Be³⁺, 0.9 bohr off the centre of a cavity of radius 1, m = 1: a lower bound from the local energy, built term by term

An electron moves at distance a from a nucleus A of charge 4, fixed on the z axis at z = −0.45. Its distance from the point B on that axis at z = 0.45 is b, and a hard wall confines it to b ≤ 1. E is the lowest level with angular momentum 1 about the z axis. In atomic units
  H = −∇²/2 + V, with V = −4/a.
A large variational calculation gives E ≈ 5.8371 (computed). The task is to prove a lower bound without a basis set.

The configurations are |a − b| ≤ 0.9 ≤ a + b with b ≤ 1. Let c = (a² + b² − 0.81)/(2ab), the cosine of the angle between the directions to A and B. The lowest state is unique and has no nodes beyond those that its symmetry forces, so it is χ times a function of a and b, where χ = x + iy. As ∇²χ = 0, ∇²(χf) = χΔf, where Δf = ∇²f + 2∇χ·∇f/χ. Then
  |∇a|² = 1, |∇b|² = 1, ∇a·∇b = c, Δa = 4/a, Δb = 4/b.

The local energy of φ = χ exp(−S) is
  W = Hφ/φ = V + ΔS/2 − |∇S|²/2.
For any state ψ of this form, integration by parts gives ⟨ψ|H − W|ψ⟩ = ∫|∇ψ − ψ∇φ/φ|²/2 ≥ 0, so E ≥ inf W (Barta's inequality). Here S must be finite inside the region. It may have cusps, but no kink across a surface, which would add a delta function to W. W is concave in the coefficients of S, so optimizing them is a convex problem with one constraint for each configuration, and only a few constraints are active. Adding a multiple of f to S changes W at the rate Δf/2 − ∇S·∇f. It can raise the best bound by at most its coefficient times the sum of these rates, weighted by the active constraints' Lagrange multipliers. Limits are for ε → 0⁺. Where W diverges, the constraint is that its leading coefficient is not negative, and the rates are those of that coefficient. The rates use the printed coefficients. Multipliers and optimized values are only computed. The multipliers add up to 1, apart from those where W diverges, and negligible ones are left out. “Proved” means that W ≥ the bound, with its denominators cleared, was verified rigorously for all configurations by Bernstein subdivision. Proved bounds are rounded down, and the gaps and their percentages come from the bounds and E as printed.

Start with S = αa + β ln(1 − b²), for which
  W = 2(α − 2)/a − α²/2 − 5β/(1 − b²) + 2αβbc/(1 − b²) − 2(β² + β)b²/(1 − b²)².
With β = −1 and α = 2, E ≥ 1.9 is proved, which leaves a gap of 3.9 to the computed E.
At the optimum, the active constraints are:
  (1) a = 1.4, b = 0.5 (on the axis, on the side of B): W = −α²/2 + 4αβ/3 − 8β²/9 + 10α/7 − 68β/9 − 20/7, multiplier 1
  (2) a = 0.1, b = 1 − ε (at the wall, on the axis, on the side of A): ε²W → −β²/2 − β/2, multiplier 6.2
  (3) a = ε, b = 0.9 + ε (at A): εW → 2α − 4, multiplier 0.95
Constraint (1) lies on a = 0.9 + b, where
  W = −5β/(1 − b²) − 2βb²/(1 − b²)² + 20(α − 2)/(9 + 10b) − (α − 2βb/(1 − b²))²/2.

Each new term comes from a scan of simple ones, with constants sized from the variational wave function. Every candidate in turn is added, with all the coefficients roughly optimized, and one is picked by how much of the gap it closes, with a penalty for a long Δf. The other candidates shown are sampled afterwards, favouring those that gain, but leaving out any that beat it or nearly tie. Pairs of the candidates shown are tried too, though some may be skipped. A pair is kept only if it looks clearly better than those tried that include the term picked and have no tiny coefficient. The search also tries dropping a term that it added earlier, or changing any constant in it. These tries are reported only when they are adopted.

Round 1. About 35 candidates are tried for a term γf, including these:
  f = b, Δf = 4/b. It makes εW → 2γ at a = 0.9 + ε, b = ε, so γ ≥ 0.
  f = ab, Δf = 4a/b + 4b/a + 2c. It makes εW → 9γ/5 at a = 0.9 + ε, b = ε, so γ ≥ 0.
  f = ln(1 + b²), Δf = 10/(1 + b²) − 4b²/(1 + b²)².
  f = b², Δf = 10.
  f = ln(6 + a² − b²), Δf = −81/(25(6 + a² − b²)²).
  f = a²b², Δf = 10a² + 10b² + 8abc.
  f = ln(1.2 − b²), Δf = −10/(1.2 − b²) − 4b²/(1.2 − b²)².
With all the coefficients optimized again:
  f | rates at (1), (2), (3) | weighted sum | best γ | bound
  b | 0.67, 0, 0 | 0.67 | no gain (meaning under about 1% of what is left to gain)
  ab | 0.98, 0, 1.8 | 2.7 | 0.097 | 2.1
  ln(1 + b²) | 1.0, 0, 0 | 1 | 0.10 | 2.0
  b² | 1.7, 0, 0 | 1.7 | 0.097 | 2.1
  ln(6 + a² − b²) | −0.81, 0, 0 | −0.81 | −6.3 | 4.6
  a²b² | 5.0, 0, 0 | 5 | 0.036 | 2.1
  ln(1.2 − b²) | −2.3, 0, 0 | −2.3 | −0.15 | 2.2
Keep ln(6 + a² − b²), so that S = αa + β ln(1 − b²) + γ ln(6 + a² − b²).
With γ = −6.3, β = −0.83 and α = 2.7, E ≥ 4.6 is proved, which leaves a gap of 1.2.
At the optimum, the active constraints are:
  (1) a = 0.93, b = 0.69 (on the side of B): multiplier 0.56
  (2) a = 1.28, b = 0.38 (on the axis, on the side of B): multiplier 0.42
  (3) a = 0.055, b = 0.955 (on the axis, on the side of A): multiplier 0.02
Constraint (3) lies on a = b − 0.9, where
  W = −5β/(1 − b²) − 2βb²/(1 − b²)² + 20(α − 2)/(10b − 9) − 200γ(10b − 9)²/(9(227 − 60b)²) + 4000γb(10b − 9)/(9(227 − 60b)²) − 20000γb²/(9(227 − 60b)²) − (α − 2βb/(1 − b²) + 20γ(10b − 9)/(3(227 − 60b)) − 200γb/(3(227 − 60b)))²/2.

Round 2. About 35 candidates are tried for a term δf, including these:
  f = a/(3 − b²), Δf = 4/(a(3 − b²)) + 10a/(3 − b²)² + 4bc/(3 − b²)² + 8ab²/(3 − b²)³.
  f = ln(3 − b²), Δf = −10/(3 − b²) − 4b²/(3 − b²)².
  f = a³b², Δf = 10a³ + 18ab² + 12a²bc.
  f = a/(1.2 − b²), Δf = 4/(a(1.2 − b²)) + 10a/(1.2 − b²)² + 4bc/(1.2 − b²)² + 8ab²/(1.2 − b²)³.
  f = b⁴/(1 + a), Δf = 28b²/(1 + a) − 4b⁴/(a(1 + a)²) − 8b³c/(1 + a)² + 2b⁴/(1 + a)³.
  f = b⁴/(0.3 + a), Δf = 28b²/(0.3 + a) − 4b⁴/(a(0.3 + a)²) − 8b³c/(0.3 + a)² + 2b⁴/(0.3 + a)³.
With all the coefficients optimized again:
  f | rates at (1), (2), (3) | weighted sum | best δ | bound
  a/(3 − b²) | 0.070, 0.55, 6.4 | 0.40 | 2.4 | 5.39
  ln(3 − b²) | 0.0048, −1.3, 18 | −0.18 | −0.65 | 4.72
  a³b² | 2.3, 11, 0.27 | 5.9 | 0.096 | 4.99
  a/(1.2 − b²) | 4.8, 5.0, 52 | 5.8 | 0.085 | 5.04
  b⁴/(1 + a) | 0.69, 0.66, −76 | −0.86 | −0.22 | 4.67
  b⁴/(0.3 + a) | 1.0, 0.93, −290 | −4.8 | −0.13 | 4.82
Some of their pairs, including the one that looked best, as δf + ηg:
  f | g | best δ, η | bound
  a³b² | a/(1.2 − b²) | 0.053, 0.051 | 5.12
  a/(3 − b²) | b⁴/(0.3 + a) | 2.2, −0.041 | 5.48
  a/(3 − b²) | a³b² | 2.5, −0.0051 | 5.39
  ln(3 − b²) | b⁴/(0.3 + a) | −1.9, −0.18 | 5.60
Keep ln(3 − b²) and b⁴/(0.3 + a), so that S = αa + β ln(1 − b²) + γ ln(6 + a² − b²) + δ ln(3 − b²) + ηb⁴/(0.3 + a).
With η = −0.18, δ = −1.9, γ = −1.77, β = −0.974 and α = 1.312, E ≥ 5.6 is proved, which leaves a gap of 0.24.
At the optimum, the active constraints are:
  (1) a = 0.88, b = 0.67 (on the side of B): multiplier 0.675
  (2) a = 1.52, b = 0.62 (on the axis, on the side of B): multiplier 0.26
  (3) a = 0.25, b = 0.65 (between A and B): multiplier 0.06
  (4) a = 0.072, b = 0.972 (on the axis, on the side of A): multiplier 0.005

Round 3. Try other constants in the term ln(3 − b²), written as ln(1 + k − b²):
  k = 0.3: 5.486
  k = 1: 5.701
  k = 5: 5.507
  k = 10: 5.469
Keep k = 1, so that S = αa + β ln(1 − b²) + γ ln(6 + a² − b²) + δ ln(2 − b²) + ηb⁴/(0.3 + a).
With η = −0.2, δ = −1.24, γ = −1.85, β = −0.954 and α = 1.321, E ≥ 5.691 is proved, which leaves a gap of 0.15.
At the optimum, the active constraints are:
  (1) a = 0.77, b = 0.67 (on the side of B): multiplier 0.676
  (2) a = 1.38, b = 0.48 (on the axis, on the side of B): multiplier 0.27
  (3) a = 1.8, b = 0.9 (on the axis, on the side of B): multiplier 0.04
  (4) a = 0.25, b = 0.65 (between A and B): multiplier 0.01
  (5) a = 0.067, b = 0.967 (on the axis, on the side of A): multiplier 0.004

Round 4. About 30 candidates are tried for a term ζf, including these:
  f = ln(0.3 + b²), Δf = 10/(0.3 + b²) − 4b²/(0.3 + b²)².
  f = a(a² − b²), Δf = 8a − 4b²/a − 4bc.
  f = ab², Δf = 10a + 4b²/a + 4bc.
  f = a³b².
  f = b⁴/(1 + a).
With all the coefficients optimized again:
  f | rates at (1), (2), (3), (4), (5) | weighted sum | best ζ | bound
  ln(0.3 + b²) | −1.7, 2.9, −16, 1.8, −47 | −1.2 | −0.019 | 5.712
  a(a² − b²) | 3.2, −7.0, −61, −0.91, 4.0 | −2.2 | −0.0078 | 5.713
  ab² | 0.67, 4.0, −35, 3.5, −3.9 | 0.15 | no gain
  a³b² | 2.3, 11, −150, 0.90, 0.17 | −1.5 | −0.0022 | 5.704
  b⁴/(1 + a) | 0.88, 0.79, −7.5, 2.7, −97 | 0.15 | 0.11 | 5.718
Keep b⁴/(1 + a), so that S = αa + β ln(1 − b²) + γ ln(6 + a² − b²) + δ ln(2 − b²) + ηb⁴/(0.3 + a) + ζb⁴/(1 + a).
With ζ = 0.1, η = −0.23, δ = −1.21, γ = −1.9, β = −0.953 and α = 1.325, E ≥ 5.715 is proved, which leaves a gap of 0.12.
At the optimum, the active constraints are:
  (1) a = 0.71, b = 0.66 (on the side of B): multiplier 0.486
  (2) a = 1.33, b = 0.43 (on the axis, on the side of B): multiplier 0.41
  (3) a = 1.16, b = 0.89 (on the side of B): multiplier 0.08
  (4) a = 0.265, b = 0.635 (between A and B): multiplier 0.02
  (5) a = 1.8, b = 0.9 (on the axis, on the side of B): multiplier 0.003
  (6) a = 0.072, b = 0.972 (on the axis, on the side of A): multiplier 0.001

Round 5. About 25 candidates are tried for a term κf, including these:
  f = ln(0.1 + b²), Δf = 10/(0.1 + b²) − 4b²/(0.1 + b²)².
  f = ln(1 + b²).
  f = a/(1 + b²), Δf = 4/(a(1 + b²)) − 10a/(1 + b²)² − 4bc/(1 + b²)² + 8ab²/(1 + b²)³.
One more from the sample is left out, because its weighted sum of rates is unreliable.
With all the coefficients optimized again:
  f | rates at (1), (2), (3), (4), (5), (6) | weighted sum | best κ | bound
  ln(0.1 + b²) | −2.56, 5.68, −17.5, 2.14, −19.4, −66.3 | −0.40 | no gain
  ln(1 + b²) | −0.25, 2.2, −8.2, 1.5, −9.3, −35 | 0.092 | no gain
  a/(1 + b²) | 1.2, −3.6, 2.2, 7.1, 3.4, −4.1 | −0.57 | −0.088 | 5.744
Keep a/(1 + b²), so that S = αa + β ln(1 − b²) + γ ln(6 + a² − b²) + δ ln(2 − b²) + ηb⁴/(0.3 + a) + ζb⁴/(1 + a) + κa/(1 + b²).
With κ = −0.09, ζ = 0.3, η = −0.25, δ = −1.05, γ = −1.872, β = −0.9407 and α = 1.391, E ≥ 5.739 is proved, which leaves a gap of 0.098.

So far, S = 1.391a − 0.9407 ln(1 − b²) − 1.872 ln(6 + a² − b²) − 1.05 ln(2 − b²) − 0.25b⁴/(0.3 + a) + 0.3b⁴/(1 + a) − 0.09a/(1 + b²)
gives E ≥ 5.739. The gap is 2.5% of the first one. Optimized, all the terms give 5.744, and leaving out one that was added earlier would give:
  without ln(6 + a² − b²): 4.64
  without ln(2 − b²): 5.60
  without b⁴/(0.3 + a): 5.45
  without b⁴/(1 + a): 5.701

The search went further. Those steps are left out, as each gained little or was not proved, but they did lead to a better bound. The best one proved is E ≥ 5.749, which leaves a gap of 0.088, and comes from
  S = 1.56a − 0.945 ln(1 − b²) − 2.07 ln(6 + a² − b²) − 0.96 ln(2 − b²) − 0.29b⁴/(0.3 + a) + 0.4b⁴/(1 + a) − 0.1a/(1 + b²) − 0.07 ln(0.3 + a²).